Zero-range trimers of one atom each of ¹⁷⁴Yb, ⁸⁸Sr and ⁷Li

One atom each of ¹⁷⁴Yb, ⁸⁸Sr and ⁷Li are at rest in the continuum, with orbital angular momentum L = 0. Units are such that ħ²/2m = 7/174, 7/88 and 1. The ¹⁷⁴Yb–⁸⁸Sr, ¹⁷⁴Yb–⁷Li and ⁸⁸Sr–⁷Li pairs have zero-range s-wave forces, which act only while the third particle's wave number q is below Λ = 1. The scattering length is a₁ = −30, −200, −3000, ∞, 5000, 200 or 20 for the first, with a₂ = 30 and a₃ = −300. Enclose the trimers' energies E = −B.

Bounds and ranges are rounded outwards (lower ends down, upper ends up), with λ and each entry of Schur's maximum rounded up. Percentage excesses come from the printed bounds.

Counting levels. Below the dimer threshold, the number of levels under −B equals the number of eigenvalues above 1 of the Skorniakov–Ter-Martirosian kernel K(q, q′) on 0 < q < Λ (Birman–Schwinger). With k = ħ²/2m, a pair ij and its spectator l have kinetic energy κp² + νq², where κ = kᵢ + kⱼ and ν = kₗ + kᵢkⱼ/κ, and d(q) is the pair's inverse scattering amplitude. Passing a particle k from a pair κ to a pair κ′ contributes w/(π sin φ) times the Legendre function Q₀(z) = artanh(1/z), where sin φ = k/√(κκ′) and w counts the exchanges:
¹⁷⁴Yb–⁸⁸Sr has κ ≈ 0.1198 and ν ≈ 1.027, so d₁(q) = √(8.572q² + 8.349B) − 1/a₁;
¹⁷⁴Yb–⁷Li has κ = 181/174 and ν ≈ 0.1182, so d₂(q) = √(0.1136q² + (174/181)B) − 1/a₂;
⁸⁸Sr–⁷Li has κ = 95/88 and ν ≈ 0.1139, so d₃(q) = √(0.1055q² + (88/95)B) − 1/a₃;
w = 1 and sin φ ≈ 0.1140 give K₁₂ ≈ 2.793 Q₀[((181/174)q² + 0.1198q′² + B)/((7/87)qq′)]/√(d₁(q) d₂(q′));
w = 1 and sin φ ≈ 0.2212 give K₁₃ ≈ 1.439 Q₀[((95/88)q² + 0.1198q′² + B)/((7/44)qq′)]/√(d₁(q) d₃(q′));
w = 1 and sin φ ≈ 0.9437 give K₂₃ ≈ 0.3373 Q₀[((95/88)q² + (181/174)q′² + B)/(2qq′)]/√(d₂(q) d₃(q′)).
K is symmetric, and its other blocks vanish. These decimals are rounded, and everything is calculated from the unrounded κ, ν and sin φ.

Scale invariance. At B = 1/a = 0 and without the cut-off, each block multiplies q^(is − 1/2) by 2w sinh(φs)/[s sin 2φ cosh(πs/2)], with q measured in units of √κ. At s = 0 these form the matrix [0, 1.0088, 1.0340; 1.0088, 0, 3.9501; 1.0340, 3.9501, 0], whose top eigenvalue is at most λ = 4.422. It falls to 1 at s₀ ∈ [1.78329, 1.78330], so when every a is infinite there is an Efimov tower, with energy ratios tending to exp(2π/s₀) ≈ 33.90. Since Q₀ is positive and falls as B grows, Schur's test rules out levels below −B if d(q) ≥ λq√(ν/κ) for all q < Λ. Take a₁ = −30, where the threshold is at B ≈ 0.001156. The worst q is Λ, so B ≤ max of κ(λΛ√(ν/κ) + 1/a)² − νΛ², that is of 19.0, 2.30 and 2.11.

Sharper tests. A trace of K² or K⁴ below 1 also excludes levels. For two-sided bounds, K is interpolated at n Gauss points on each of about 11 panels (more at shallower depths). Analyticity bounds the error in the Hilbert–Schmidt norm by a δ ∝ 3⁻ⁿ, and no eigenvalue moves by more. For the lowest level:
test | B ≥ | B ≤ | its excess over the best lower bound | time
Schur's test | – | 19.0 | 28509% | <0.01 s
tr K² < 1 | – | 0.118 | 78% | 0.4 s
tr K⁴ < 1 | – | 0.0859 | 29% | 0.4 s
n = 7, δ ≈ 0.084 | 0.044 | 0.083 | 25% | 0.6 s
n = 10, δ ≈ 0.0031 | 0.0658 | 0.0670 | 0.88% | 0.5 s
n = 14, δ ≈ 3.8×10⁻⁵ | 0.066406 | 0.066420 | 0.011% | 0.6 s
n = 19, δ ≈ 1.6×10⁻⁷ | 0.06641297 | 0.06641310 | 0.00020% | 1.1 s
At that level K's largest eigenvalues in size are about 1.000, −0.920, 0.173, −0.166 and −0.088; all but the 1 are slack in the traces. The leading eigenvector is 8% ¹⁷⁴Yb–⁸⁸Sr, 46% ¹⁷⁴Yb–⁷Li and 46% ⁸⁸Sr–⁷Li. As the depth below threshold shrinks, the three highest eigenvalues rise (uncertified; the trace runs over all, unrounded):
depth | first | second | third | tr K²
7 | 0.0115 | 3.2×10⁻⁵ | 1.0×10⁻⁷ | 0.0002474
0.7 | 0.1779 | 0.00834 | 0.00054 | 0.05884
0.07 | 0.9654 | 0.1633 | 0.0408 | 1.783
0.007 | 2.126 | 0.6437 | 0.2465 | 9.336
0.0007 | 3.007 | 1.222 | 0.5437 | 20.58
7×10⁻⁶ | 3.730 | 1.751 | 0.8219 | 34.19
7×10⁻⁸ | 3.839 | 1.825 | 0.8593 | 36.52

The spectrum, with n = 19 (14 for the last column) and up to five levels. Depths are measured from the threshold.
a₁ | threshold B | depths of the levels | any other is shallower than
−30 | 0.001156 | [0.06525, 0.06526]; [0.001777, 0.001778] | 1×10⁻⁷
−200 | 0.001156 | [0.06547, 0.06548]; [0.001790, 0.001791] | 1×10⁻⁷
−3000 | 0.001156 | [0.06550, 0.06551]; [0.001792, 0.001793] | 1×10⁻⁷
∞ | 0.001156 | [0.06550, 0.06551]; [0.001792, 0.001793] | 1×10⁻⁷
5000 | 0.001156 | [0.06551, 0.06552]; [0.001792, 0.001793] | 1×10⁻⁷
200 | 0.001156 | [0.06554, 0.06555]; [0.001795, 0.001796] | 1×10⁻⁷
20 | 0.001156 | [0.06591, 0.06592]; [0.001824, 0.001825] | 1×10⁻⁷